A two-dimensional donor near a hard wall

Let r₁ and r₂ be the distances from z = −0.5 and z = 0.5 on the axis. An electron is kept to z > 0, with ψ = 0 on the boundary and H = −½∇² − 1/r₂, in effective atomic units. Enclose E, the lowest level that is odd in y, in the continuum (y, z) plane.

Bounds are rounded outwards (lower ones down, upper ones up), as are the least and greatest ratios before they are added. Gaps come from the printed numbers.

Removing the wall gives E ≥ −2/9. Moving it up to the nucleus instead gives E ≤ −2/25.

With ξ, η = (r₁ ± r₂) and ψ = y f(ξ)g(η), 2r₁r₂(H − ε)ψ/ψ = α(ξ) + β(η), where
  αf = (1 − ξ²)f″ − 3ξf′ − (½εξ² + ξ)f,
  βg = (η² − 1)g″ + 3ηg′ + (½εη² − η)g.
For positive f and g that vanish at the wall, min α + min β ≥ 0 proves E ≥ ε, and max α + max β ≤ 0 proves E ≤ ε, since (H − ε)ψ/ψ then has one sign (Barta). Write ε = −p²/0.5. Put t = (ξ − 1)/(ξ + 1) in f and η = 1 − t in g, with derivatives in t from now on. The form f = e^(−pξ)(ξ + 1)^σ u(t), with σ = 0.5/p − 1.5, keeps α bounded. When a quotient's numerator and denominator are expanded in t^j(1 − t)^(n − j), it is a weighted mean of the ratios of their coefficients.

At p = 0.218:
  23762αu = −(23762t − 47524t² + 23762t³)u″ − (35643 − 30530.464t − 25833t²)u′ − (35377.886712 + 24393t)u,
  u = 17 + 8t,
  α = (−886568.074104 − 453460.381696t + 11520t²)/[23762(17 + 8t)],
  with ratios −886568.074104/403954 ≈ −2.1947, −2226596.529904/998004 ≈ −2.2310, −1328508.4558/594050 ≈ −2.2364.
  βg = −(2t − t²)g″ − (3 − 3t)g′ − (1.047524 − 1.095048t + 0.047524t²)g, and a finite β needs g″(1) = 0,
  g = (1 − t)(30 − 3t + t³) = 30 − 33t + 3t² + t³ − t⁴,
  β = (67.57428 + 5.994012t − 31.710864t² + 23.095048t³ + 1.095048t⁴ − 0.047524t⁵)/(30 − 3t + t³),
  with ratios 67.57428/30 ≈ 2.2525, 343.865412/147 ≈ 2.3392, 668.007984/288 ≈ 2.3195, 639.669328/283 ≈ 2.2603, 314/140 ≈ 2.2429, 66/28 ≈ 2.3571.
Since −2.237 + 2.242 > 0, E ≥ −0.09505.

At p = 0.215:
  3698αu = −(3698t − 7396t² + 3698t³)u″ − (5547 − 4470.28t − 4257t²)u′ − (5721.34995 + 4047t)u,
  u = 7 + 4t,
  α = (−62237.44965 − 33333.2798t + 840t²)/[3698(7 + 4t)],
  with ratios −62237.44965/25886 ≈ −2.4043, −157808.1791/66564 ≈ −2.3708, −94730.72945/40678 ≈ −2.3288.
  βg = −(2t − t²)g″ − (3 − 3t)g′ − (1.046225 − 1.09245t + 0.046225t²)g,
  g = (1 − t)(44 − 5t + 2t² − t³ + t⁴) = 44 − 49t + 7t² − 3t³ + 2t⁴ − t⁵,
  β = (100.9661 − 16.701075t + 39.4114t² − 64.53775t³ + 32.768875t⁴ + 1.138675t⁵ − 0.046225t⁶)/(44 − 5t + 2t² − t³ + t⁴),
  with ratios 100.9661/44 ≈ 2.2947, 589.095525/259 ≈ 2.2745, 1470.397525/637 ≈ 2.3083, 1945.4191/837 ≈ 2.3243, 1423.104775/620 ≈ 2.2953, 553/246 ≈ 2.2480, 93/41 ≈ 2.2683.
Since −2.328 + 2.325 < 0, E ≤ −0.09245.

Polynomials fitted to flatten α and β do better, and are checked exactly. Numerical solutions guide the fits and each ε. The ranges are taken at ε ≈ E, and gaps are relative to the free level's binding 2/9.
degree | range of α | range of β | lower | upper | relative gap | seconds
2 | 3.0e-4 | 1.0 | −0.104 | −0.078 | 0.12 | 0.1
3 | 2.3e-5 | 0.24 | −0.0953 | −0.0898 | 0.025 | 0.1
4 | 2.8e-6 | 0.069 | −0.0944 | −0.0928 | 0.0072 | 0.1
6 | 1.3e-7 | 0.0028 | −0.093659 | −0.093593 | 3.0e-4 | 0.1
8 | 9.1e-9 | 1.1e-4 | −0.0936281 | −0.0936254 | 1.2e-5 | 0.1
11 | 3.1e-10 | 8.4e-7 | −0.093626781 | −0.093626760 | 9.5e-8 | 0.2
α and β approach the separation constants −2.294 and 2.294 (uncertified).

Varying the nucleus's z:
nucleus's z | lower | upper
0.35 | −0.08886 | −0.08885
0.45 | −0.09196 | −0.09195
0.5 | −0.09363 | −0.09362
0.7 | −0.10117 | −0.10116